Is there a complete gap above band 1 of a hexagonal lattice with plane group p3m1?

An atom in the infinite continuum has H = −∇² + V with

V = −0.8 [cos x + cos y + cos(x − y)] − 0.5 [sin 2x − sin 2y − sin(2x − 2y)].

The coordinates are the phases bᵢ·r of the cell's reciprocal basis, so ∇² = ∂x² + ∂x∂y + ∂y², with energies in units of ħ²b₁²/2m. Reciprocal vectors G = (h, j) have integer entries, and |G|² = h² + hj + j². Bound Δ = min E₂(k) − max E₁(k), over the whole Brillouin zone of the primitive cell.

Bounds are rounded outwards (lower ones down, upper ones up), and squared distances are rounded up. Percentages and bounds on Δ come from the printed numbers, unless marked “before rounding” or “by slope”.

Term by term V ≥ −(0.8×3 + 0.5×3) = −3.9, and subdividing the cell proves V ≥ v = −2.41. Treated as separate oscillators (uncertified), the wells give Δ ≈ 1.6.

well at (in units of π) | per primitive cell | V | curvatures κ | quanta √(2κ) | lowest level
(0, 0) | 1 | −2.40 | 1.20, 1.20 | 1.55, 1.55 | −0.85
(4/3, 2/3) | 1 | −0.10 | 2.00, 2.00 | 2.00, 2.00 | 1.90

Symmetry and time reversal leave 1/12 of the zone, a triangle with corners Γ = (0, 0), M = (1/2, 0) and K = (1/3, 1/3), where |k|² ≤ 1/3. Plane waves up to a cutoff give upper bounds. On the rest H(k) ≥ d(G) = (|G| − |k|max)² − 2.41. If every d exceeds 0.2, subtracting Σ V|G⟩⟨G|V/(d − 0.2) over them (Schur) gives a lower matrix, whose levels below 0.2 are lower bounds at every k. Where a coarse search puts the edges, the two matrices give:

G² up to | waves | least d | E₁ at K | E₂ at M
3 | 13 | (√4 − 0.577)² − 2.41 ≈ −0.4 | ≤ −0.91, no lower bound | ≤ 0.21, no lower bound
4 | 19 | (√7 − 0.577)² − 2.41 ≈ 1.9 | [−1.101, −1.003] | [−0.09, 0.06]
13 | 55 | (√16 − 0.577)² − 2.41 ≈ 9.3 | [−1.03192, −1.03152] | [0.00961, 0.01049]
27 | 97 | (√28 − 0.577)² − 2.41 ≈ 19.8 | [−1.03180, −1.03179] | [0.00985, 0.00986]

With 97 waves, the symmetry points and corners show that Δ ≤ 0.01 + 1.04 = 1.05:

k | levels for V = 0 | E₁ | E₂
Γ | 0, 1 (×6) | [−1.05, −1.04] | [0.11, 0.12]
M | 1/4 (×2) | [−1.04, −1.03] | [0.00, 0.01]
K | 1/3 (×3) | [−1.04, −1.03] | [0.01, 0.02]

In between, use that H(k) − |k|² is affine in k. Cut the domain into six cells and freeze the lowest state of each centre. Its energy is at least E₁ and convex in k, so the corners prove E₁ ≤ −1.00, as the worst cell keeps the better bound that the same test gave on a larger cell, from which it was cut:

corners | top Ritz value there | bound kept from a larger cell
Γ, (1/4, 0), (1/6, 1/6) | −1.01, −1.02, −1.02 | –
(1/6, 1/6), (1/3, 1/12), K | −1.02, −1.02, −0.99 | −1.00 on (1/6, 1/6), M, K
(1/4, 0), (1/3, 1/12), (1/6, 1/6) | −1.03, −1.02, −1.03 | –
(1/4, 0), M, (1/3, 1/12) | −1.02, −1.01, −1.03 | –
(1/3, 1/12), (5/12, 1/6), K | −1.01, −1.03, −1.01 | –
(1/3, 1/12), M, (5/12, 1/6) | −1.02, −1.02, −1.02 | –

For E₂, cut the domain afresh, and in each cell add to the lower matrix a large multiple of the projector on the centre's lowest state. That has rank one, so the least eigenvalue μ is still at most E₂. For any point c, μ − |k − c|² is concave in k, so its least value at the corners bounds the whole cell. With rounded entries this gives E₂ ≥ −0.02:

corners | μ there | c | squared distance to c | least difference
Γ, (1/4, 0), (1/6, 1/6) | 0.09, 0.05, 0.03 | (0.14, 0.14) | 0.06, 0.02, 0.01 | 0.02
(1/6, 1/6), (1/3, 1/12), K | 0.03, 0.02, −0.01 | (0.29, 0.29) | 0.05, 0.04, 0.01 | −0.02
(1/4, 0), (1/3, 1/12), (1/6, 1/6) | 0.05, 0.01, 0.04 | (1/3, 1/12) | 0.03, 0, 0.03 | 0.01
(1/4, 0), M, (1/3, 1/12) | 0.04, −0.01, 0.02 | (0.48, 0) | 0.06, 0.01, 0.02 | −0.02
(1/3, 1/12), (5/12, 1/6), K | 0.01, 0.01, 0.00 | (0.33, 0.23) | 0.03, 0.01, 0.02 | −0.02
(1/3, 1/12), M, (5/12, 1/6) | 0.01, 0.00, 0.01 | (0.46, 0.04) | 0.02, 0.01, 0.02 | −0.01

Conversely, E₁ ≥ −1.0317958 at K and E₂ ≤ 0.0098572 at M, so Δ ≤ 1.0416530. The slack is the distance to that, as a share of its size. Now bisect the worst cell repeatedly, each half keeping its parent's bound if that is better. Here the corner values and distances aren't rounded. For comparison, the last column uses only that √(E + 2.41) has slope at most 1 in k, with at least as many cells.

cells | max E₁ ≤ | min E₂ ≥ | Δ ≥ | slack | time | Δ ≥, by slope
1 + 1 | −0.92 | −0.09 | 0.83 | 20% | 20 ms | −0.84
6 + 6 | −1.002 | −0.009 | 0.993 | 4.7% | 0.1 s | 0.14
24 + 24 | −1.0275 | 0.0094 | 1.0369 | 0.46% | 0.6 s | 0.62
100 + 100 | −1.03153 | 0.00985 | 1.04138 | 0.026% | 2.6 s | 0.84
400 + 100 | −1.0317944 | 0.0098541 | 1.0416485 | 0.00043% | 4.6 s | 0.95

So 1.0416485 ≤ Δ ≤ 1.0416530, and the gap is complete. Before rounding, the cutoff's uncertainty in the two levels behind the upper bound makes up nearly all of this interval. Discarding the cells whose bounds rule them out puts the maximum within 0.033 of K and the minimum within 0.0091 of M, up to symmetry, so the gap is indirect. The oscillator estimate is about 1.5 times the gap.

The same proof at other depths gives:

V scaled by | max E₁ | min E₂ | Δ
0.25 | [0.08, 0.09] | [0.32, 0.33] | [0.23, 0.25]
0.5 | [−0.25, −0.24] | [0.31, 0.32] | [0.55, 0.57]
0.75 | [−0.63, −0.62] | [0.21, 0.22] | [0.83, 0.85]
1 | [−1.0317958, −1.0317944] | [0.0098541, 0.0098572] | [1.0416485, 1.0416530]